Ground-state bootstrap of two planar rotors with antiferromagnetic coupling

The angles φⱼ have period 2π, and nⱼ = −i ∂/∂φⱼ has no cut-off. H = n₁² + n₂² + V, with
  V = −6 cos φ₁ + 2 cos φ₂ + cos(φ₁ − φ₂).
Bound the ground energy E₀ on both sides.

Bounds, including derived ones, are rounded outwards (lower ones down, upper ones up). Gaps and growth factors come from the printed numbers.

The ground state is invariant under (φ₁, φ₂) → (−φ₁, −φ₂). For an angle θ, write i[H, θ] = 2κm with [θ, m] = i, and V′ = i[m, V]. The stationarity of m sin tθ is the recursion 2κt⟨m cos tθ m⟩ = ⟨V′ sin tθ⟩ − ½κt³⟨cos tθ⟩. For instance, at t = 1:
  θ = φ₁: κ = 1, m = n₁, V′ = 6 sin φ₁ − sin(φ₁ − φ₂)
    ⟨m cos θ m⟩ = 1.5 − 0.25⟨cos φ₁⟩ − 0.25⟨cos φ₂⟩ − 1.5⟨cos 2φ₁⟩ + 0.25⟨cos(2φ₁ − φ₂)⟩
  θ = φ₁ − φ₂: κ = 2, m = 0.5n₁ − 0.5n₂, V′ = 3 sin φ₁ + sin φ₂ − sin(φ₁ − φ₂)
    ⟨m cos θ m⟩ = −0.125 − 0.125⟨cos φ₁⟩ + 0.375⟨cos φ₂⟩ − 0.25⟨cos(φ₁ − φ₂)⟩ − 0.375⟨cos(2φ₁ − φ₂)⟩ + 0.125⟨cos(φ₁ − 2φ₂)⟩ + 0.125⟨cos(2φ₁ − 2φ₂)⟩
  θ = φ₂: κ = 1, m = n₂, V′ = −2 sin φ₂ + sin(φ₁ − φ₂)
    ⟨m cos θ m⟩ = −0.5 − 0.25⟨cos φ₁⟩ − 0.25⟨cos φ₂⟩ + 0.5⟨cos 2φ₂⟩ + 0.25⟨cos(φ₁ − 2φ₂)⟩

For a real periodic F, H is the local energy ε = (H exp F)/exp F plus a positive form in the operators ∂ⱼ − ∂ⱼF. Take
  F = 1.59 cos φ₁ − 0.93 cos φ₂ − 0.15 cos(φ₁ − φ₂)
  ∂₁F = −1.59 sin φ₁ + 0.15 sin(φ₁ − φ₂)
  ∂₂F = 0.93 sin φ₂ − 0.15 sin(φ₁ − φ₂)
  ε = −1.719 − 4.5495 cos φ₁ + 1.3085 cos φ₂ + 1.26405 cos 2φ₁ + 0.7 cos(φ₁ − φ₂) + 0.43245 cos 2φ₂ − 0.2385 cos(2φ₁ − φ₂) + 0.1395 cos(φ₁ − 2φ₂) + 0.0225 cos(2φ₁ − 2φ₂)
A sum of squares proves ε ≥ −6.32, so E₀ ≥ −6.32. With more harmonics,
  F = 2.07 cos φ₁ − 1.21 cos φ₂ − 0.11 cos 2φ₁ − 0.17 cos(φ₁ − φ₂) − 0.07 cos 2φ₂ + 0.01 cos(2φ₁ − φ₂)
  ε = −2.93765 − 3.6752 cos φ₁ + 0.9769 cos φ₂ + 1.71455 cos 2φ₁ − 0.0612 cos(φ₁ + φ₂) + 0.6186 cos(φ₁ − φ₂) + 0.45205 cos 2φ₂ − 0.4554 cos 3φ₁ + 0.0014 cos(2φ₁ + φ₂) − 0.3019 cos(2φ₁ − φ₂) + 0.2057 cos(φ₁ − 2φ₂) + 0.1694 cos 3φ₂ + 0.0242 cos 4φ₁ + 0.0788 cos(3φ₁ − φ₂) + 0.0168 cos(2φ₁ − 2φ₂) + 0.0238 cos(φ₁ − 3φ₂) + 0.0098 cos 4φ₂ − 0.0044 cos(4φ₁ − φ₂) − 0.0051 cos(3φ₁ − 2φ₂) − 0.0014 cos(2φ₁ − 3φ₂) + 0.00025 cos(4φ₁ − 2φ₂)
Now ε ≥ −6.151, so E₀ ≥ −6.151.

At level L, an operator O combines products of up to L of V's exponentials, and of up to L − 1 with one nⱼ. Every state has ⟨O†O⟩ ≥ 0, and the ground state is stationary and has ⟨O†[H, O]⟩ ≥ 0 too. The least and greatest ⟨H⟩ that they allow bound E₀, by exactly checked semidefinite duals. The gap is from the lower bound to the best trial energy, relative to the zero-point energy, E₀ − min V ≈ 2.92.

L | operators | lower, from ⟨O†O⟩ alone | lower | upper | gap | seconds
1 | 9 | −6.31 | −6.28 | none | 0.070 | 0.07
2 | 33 | −6.090 | −6.0794 | −5.57 | 9.8×10⁻⁴ | 0.4
3 | 75 | −6.0789 | −6.076600 | −6.048 | 1.9×10⁻⁵ | 4

Trial states give E₀ ≤ −6.064 (a product state) and E₀ ≤ −6.076545 (all |nⱼ| ≤ 15). With constraints left out at level 2:

restriction | lower | distance from the best trial energy grows by
no exponential multiplies an nⱼ | −6.117 | ×14
only multiples of one term's angle | −6.0797 | ×1.1
⟨O†[H, O]⟩ ≥ 0 only at level 1, stationarity kept | −6.090 | ×4.7
no product of two exponentials | −6.095 | ×6.5
no new operator uses φ₁ − φ₂ | −6.0800 | ×1.2

The constraints bound other means too. The last two columns are uncertified.

mean of | certified at level 2, with ⟨H⟩ ≤ the trial energy | an optimum of ⟨O†O⟩ ≥ 0 at level 1 | product state
cos(φ₁ − φ₂) | [−0.7069, −0.7017] | −0.71 | −0.68
cos φ₁ | [0.8620, 0.8631] | 0.86 | 0.86
cos φ₂ | [−0.7903, −0.7843] | −0.79 | −0.79
n₁² | [0.8507, 0.8554] | 0.74 | 0.85
n₁n₂ | [−0.0643, −0.0621] | −0.054 | 0 within 10⁻⁴
n₂² | [0.517, 0.535] | 0.42 | 0.53

O = 0.2 sin φ₁ − sin φ₂ has zero mean, ⟨O[H, O]⟩ ≤ 0.728 and ⟨O²⟩ ≥ 0.322, so E₁ − E₀ ≤ 2.261 (diagonalization gives 2.071). The harmonic approximation min V + ½Σω, with min V ≈ −9 and ω ≈ 2.35, 3.80, gives −5.925, which is provably too high.